Ising chain, with J₁, J₃, J₄, K, L and h

An infinite chain has spins σ = ±1. The energy is the sum over i of w = J₁σᵢ₋₁σᵢ + J₃σᵢ₋₃σᵢ + J₄σᵢ₋₄σᵢ + Kσᵢ₋₂σᵢ₋₁σᵢ + Lσᵢ₋₃σᵢ₋₁σᵢ − hσᵢ. Bound the least energy per site, E₀, over all sequences, for (J₁, J₃, J₄, K, L, h) = (2, 1, 1, −1, 1, 7) and (−1, 3, 1, 3, 1, 2).

A sequence is a walk v → v′ on 16 states, the last four symbols, and w(x) is the cost of appending x. For any function u, u(v′) − u(v) telescopes, so E₀ ≥ min [w + u(v′) − u(v)] over all steps. Any cycle's mean cost is an upper bound, and the best u reaches the minimum mean cycle.

For (2, 1, 1, −1, 1, 7), no step is cheaper than appending + to −+−−, so E₀ ≥ −2 + 1 − 1 − 1 − 1 − 7 = −11. Howard's policy iteration chooses one step p from each state, at first the cheapest. It keeps the best cycle, reroutes the states that miss it, and solves u(v) = w − (cycle mean) + u(v′) along p. The next round takes the steps of least w + u(v′). The table gives each round's p, after rerouting, and its u.

v | w(+) | w(−) | p₁ | u₁ | p₂ | u₂
++++ | −3 | 3 | + | 0 | − | 0
+++− | −7 | 7 | + | −8 | + | −46/7
++−+ | −1 | 1 | + | −4 | − | −22/7
++−− | −9 | 9 | + | −16 | + | −96/7
+−++ | −7 | 7 | + | −6 | + | −34/7
+−+− | −7 | 7 | + | −10 | + | −54/7
+−−+ | −5 | 5 | + | −10 | + | −58/7
+−−− | −9 | 9 | + | −18 | + | −110/7
−+++ | −5 | 5 | + | −2 | + | −10/7
−++− | −9 | 9 | + | −10 | + | −60/7
−+−+ | −3 | 3 | + | −6 | + | −30/7
−+−− | −11 | 11 | + | −18 | + | −110/7
−−++ | −9 | 9 | + | −8 | + | −48/7
−−+− | −9 | 9 | + | −12 | + | −68/7
−−−+ | −7 | 7 | + | −12 | + | −72/7
−−−− | −11 | 11 | + | −20 | + | −124/7

Gaps are relative to the full range of the energy per site, from the minimum to the maximum mean cycle, 102/7.
Round 1: repeating (+) gives E₀ ≤ −3. A worst step, ++++ → +++−, gives E₀ ≥ 3 − 8 = −5, a gap of 14%.
Round 2: repeating (−+−++++) gives E₀ ≤ −25/7. Take u = u₂. Then no excess Δ = w + u(v′) − u(v) + 25/7 is negative:

v | u | Δ(+) | Δ(−)
++++ | 0 | 4/7 | 0
+++− | −46/7 | 0 | 24/7
++−+ | −22/7 | 6/7 | 0
++−− | −96/7 | 0 | 74/7
+−++ | −34/7 | 0 | 48/7
+−+− | −54/7 | 0 | 18/7
+−−+ | −58/7 | 0 | 50/7
+−−− | −110/7 | 0 | 74/7
−+++ | −10/7 | 0 | 24/7
−++− | −60/7 | 0 | 52/7
−+−+ | −30/7 | 0 | 22/7
−+−− | −110/7 | 0 | 102/7
−−++ | −48/7 | 0 | 76/7
−−+− | −68/7 | 0 | 46/7
−−−+ | −72/7 | 0 | 78/7
−−−− | −124/7 | 0 | 102/7

Δ vanishes along +−+− → −+−+ → +−++ → −+++ → ++++ → +++− → ++−+ → +−+−, which repeats (++++−+−), so E₀ = (−J₁ − J₃ − J₄ − K − L − 3h)/7 = −25/7. No other cycle ties. A cheapest fault, …(++++−+−) +++++−+− (++++−+−)…, pays 4/7 on ++++ → ++++. Now vary h ≥ 0 alone. As E₀ is concave, certificates at the crossings and limits (not shown) prove the whole table.

a ground state | E₀ | range
(+−+−−) | (h − 12)/5 | 0 ≤ h ≤ 2
(++++−+−−) | (−6 − h)/4 | 2 ≤ h ≤ 26/5
(++++−+−) | (−4 − 3h)/7 | 26/5 ≤ h ≤ 8
(+) | 4 − h | h ≥ 8

For (−1, 3, 1, 3, 1, 2), no step is cheaper than appending + to −−−+, so E₀ ≥ −1 − 3 − 1 − 3 − 1 − 2 = −11.

v | w(+) | w(−) | p₁ | u₁ | p₂ | u₂ | p₃ | u₃
++++ | 5 | −5 | − | −3 | − | −10/7 | − | −4/3
+++− | −1 | 1 | + | 0 | − | 0 | − | 0
++−+ | −1 | 1 | + | −1 | − | 34/7 | + | 4
++−− | 5 | −5 | − | −14 | − | −32/7 | − | −14/3
+−++ | −3 | 3 | + | −2 | + | 8/7 | + | 4/3
+−+− | −5 | 5 | + | −6 | + | 2/7 | + | 2/3
+−−+ | −9 | 9 | + | −11 | + | −44/7 | + | −6
+−−− | 1 | −1 | − | −11 | − | −22/7 | + | −10/3
−+++ | 3 | −3 | − | −1 | − | 4/7 | − | 2/3
−++− | −3 | 3 | + | −2 | − | 2 | − | 2
−+−+ | −3 | 3 | + | −3 | + | 12/7 | + | 2
−+−− | 3 | −3 | − | −12 | − | −18/7 | − | −8/3
−−++ | −5 | 5 | + | −4 | + | −6/7 | + | −2/3
−−+− | −7 | 7 | + | −8 | + | −12/7 | + | −4/3
−−−+ | −11 | 11 | + | −13 | + | −58/7 | + | −8
−−−− | −1 | 1 | + | −12 | + | −40/7 | + | −16/3

Gaps are relative to the full range, 10.
Round 1: repeating (+++−) gives E₀ ≤ −2. The worst step, +++− → ++−−, gives E₀ ≥ 1 − 14 = −13, a gap of 110%.
Round 2: repeating (−−−+++−) gives E₀ ≤ −25/7. The worst step, ++−+ → +−++, gives E₀ ≥ −1 + 8/7 − 34/7 = −33/7, a gap of 11%.
Round 3: repeating (−−+++−) gives E₀ ≤ −11/3. Take u = u₃. Then no excess Δ = w + u(v′) − u(v) + 11/3 is negative:

v | u | Δ(+) | Δ(−)
++++ | −4/3 | 26/3 | 0
+++− | 0 | 20/3 | 0
++−+ | 4 | 0 | 4/3
++−− | −14/3 | 22/3 | 0
+−++ | 4/3 | 0 | 22/3
+−+− | 2/3 | 0 | 16/3
+−−+ | −6 | 0 | 52/3
+−−− | −10/3 | 0 | 2/3
−+++ | 2/3 | 14/3 | 0
−++− | 2 | 8/3 | 0
−+−+ | 2 | 0 | 16/3
−+−− | −8/3 | 10/3 | 0
−−++ | −2/3 | 0 | 34/3
−−+− | −4/3 | 0 | 28/3
−−−+ | −8 | 0 | 64/3
−−−− | −16/3 | 0 | 14/3

Δ vanishes along +−−− → −−−+ → −−++ → −+++ → +++− → ++−− → +−−−, which repeats (+++−−−), so E₀ = (J₁ − 3J₃ − J₄)/3 = −11/3. No other cycle ties. A cheapest fault, …(+++−−−) −+++−−− (+++−−−)…, pays 2/3 on +−−− → −−−−. Now vary L alone.

a ground state | E₀ | range
(++−−−+−) | (7L − 4)/7 | L ≤ −25/7
(++−−−) | (3L − 10)/5 | −25/7 ≤ L ≤ −25/9
(+++−−−) | −11/3 | −25/9 ≤ L ≤ 5/3
(+++−−−−) | (−24 − L)/7 | 5/3 ≤ L ≤ 11/3
(+++−+−−) | (−2 − 7L)/7 | L ≥ 11/3